Intermediate Hamiltonians for a spiked oscillator in two dimensions

In the continuum in two dimensions, H = −∇² + V(r) (ħ = 1, mass ½), with V(r) = r² + 100/r⁴. Bound the lowest level E with |m| = 1 and with |m| = 2, by splitting off a solvable harmonic Hamiltonian H₀ and projecting the rest on N functions. Errors, in brackets, are relative to the kinetic energy.

Bounds are rounded outwards (lower ones down, upper ones up). Errors come from the printed numbers.

Write H = H₀ + W with W > 0. By Cauchy–Schwarz, W ≥ Σ|i⟩(B⁻¹)ᵢⱼ⟨j| for any N functions, where Bᵢⱼ = ⟨i|1/W|j⟩. Bazley takes H₀'s lowest eigenstates, so the levels are bounded below by those of an N×N matrix, but capped at the first level of H₀ that is left out. Ritz's upper bound uses ⟨i|W|j⟩ in place of B⁻¹. Integrals and eigenvalues are enclosed in interval arithmetic, and errors are measured from the middle of a validated node count's interval. The tables give that matrix's lowest eigenvalue, the cap, and the resulting bounds.

For |m| = 1, 11.384390 < E < 11.384391, with a kinetic energy near 1.38, and the next level is between 16.05590 and 16.05591, with a kinetic energy near 3.63. The base potential r² leaves W = 100/r⁴. H₀'s levels begin 4, 8 and 12, and its first two reduced radial functions are r^(3/2) e^(−r²/2) and (1 − r²/2)r^(3/2) e^(−r²/2). In the first, ⟨1/W⟩ = 3/50 = 0.06, whose inverse 16.6667 replaces a ⟨W⟩ that diverges. For N = 2, with normalized functions, B ≈ [[0.0600000, −0.0848528], [−0.0848528, 0.240000]] and B⁻¹ ≈ [[33.3333, 11.7851], [11.7851, 8.33333]].
N | matrix's lowest | cap | lower | Ritz | lower, next level
1 | 20.667 | 8 | 8.00 (245%) | infinite | 8.00 (222%)
2 | 11.049 | 12 | 11.04 (25%) | not tried | 12.00 (112%)
3 | 11.3647 | 16 | 11.364 (1.5%) | not tried | 15.83 (6.2%)
4 | 11.3672 | 20 | 11.367 (1.3%) | not tried | 15.93 (3.5%)
6 | 11.38044 | 28 | 11.3804 (0.29%) | not tried | 16.024 (0.88%)
The cap sets the lower bound on E at N = 1.

Lowering the base to r² − 6 makes W more nearly constant, but lowers the caps. In its lowest state, ⟨1/W⟩ ≈ 0.0333207, whose inverse 30.0114 replaces a ⟨W⟩ that diverges. For N = 2, with normalized functions, B ≈ [[0.0333207, −0.0299335], [−0.0299335, 0.0710218]] and B⁻¹ ≈ [[48.2983, 20.3563], [20.3563, 22.6597]].
N | matrix's lowest | cap | lower | Ritz | lower, next level
1 | 28.01 | 2 | 2.00 (680%) | infinite | 2.0 (387%)
2 | 12.426 | 6 | 6.00 (390%) | not tried | 6.0 (277%)
3 | 11.38190 | 10 | 10.00 (100%) | not tried | 10.00 (167%)
4 | 11.38074 | 14 | 11.3807 (0.27%) | not tried | 14.00 (57%)
6 | 11.383471 | 22 | 11.38347 (0.067%) | not tried | 16.0501 (0.16%)
The cap sets the lower bound on E at N = 1, 2 and 3.
The lowered base gives the better lower bound on E at N = 4 and 6.

For |m| = 2, 11.854393 < E < 11.854394, with a kinetic energy near 1.83, and the next level is between 16.48512 and 16.48514, with a kinetic energy near 4.02. With the base r², H₀'s levels begin 6, 10 and 14, and its first two reduced radial functions are r^(5/2) e^(−r²/2) and (1 − r²/3)r^(5/2) e^(−r²/2). In the first, ⟨1/W⟩ = 3/25 = 0.12, whose inverse 8.33333 replaces ⟨W⟩ = 50. For N = 2, with normalized functions, B ≈ [[0.120000, −0.138564], [−0.138564, 0.360000]] and B⁻¹ ≈ [[15.0000, 5.77350], [5.77350, 5.00000]].
N | matrix's lowest | cap | lower | Ritz | lower, next level
1 | 14.333 | 10 | 10.00 (101%) | 56.0 (2410%) | 10.00 (161%)
2 | 11.494 | 14 | 11.49 (20%) | 13.99 (117%) | 14.00 (62%)
3 | 11.8191 | 18 | 11.819 (1.9%) | 11.868 (0.74%) | 15.71 (19%)
4 | 11.85116 | 22 | 11.8511 (0.18%) | 11.8629 (0.46%) | 16.427 (1.4%)
6 | 11.85339 | 30 | 11.8533 (0.060%) | 11.8576 (0.18%) | 16.4798 (0.13%)
The cap sets the lower bound on E at N = 1.

Lowering the base to r² − 6 makes W more nearly constant, but lowers the caps. In its lowest state, ⟨1/W⟩ ≈ 0.0544868, whose inverse 18.3531 replaces ⟨W⟩ = 56. For N = 2, with normalized functions, B ≈ [[0.0544868, −0.0339870], [−0.0339870, 0.0827671]] and B⁻¹ ≈ [[24.6727, 10.1315], [10.1315, 16.2424]].
N | matrix's lowest | cap | lower | Ritz | lower, next level
1 | 18.353 | 4 | 4.00 (429%) | 56.0 (2410%) | 4.0 (311%)
2 | 12.087 | 8 | 8.00 (211%) | 13.99 (117%) | 8.00 (211%)
3 | 11.853635 | 12 | 11.85363 (0.042%) | 11.868 (0.74%) | 12.00 (112%)
4 | 11.853801 | 16 | 11.85380 (0.032%) | 11.8629 (0.46%) | 16.00 (12%)
6 | 11.853916 | 24 | 11.85391 (0.026%) | 11.8576 (0.18%) | 16.4827 (0.060%)
The cap sets the lower bound on E at N = 1 and 2.
The lowered base gives the better lower bound on E at N = 3, 4 and 6.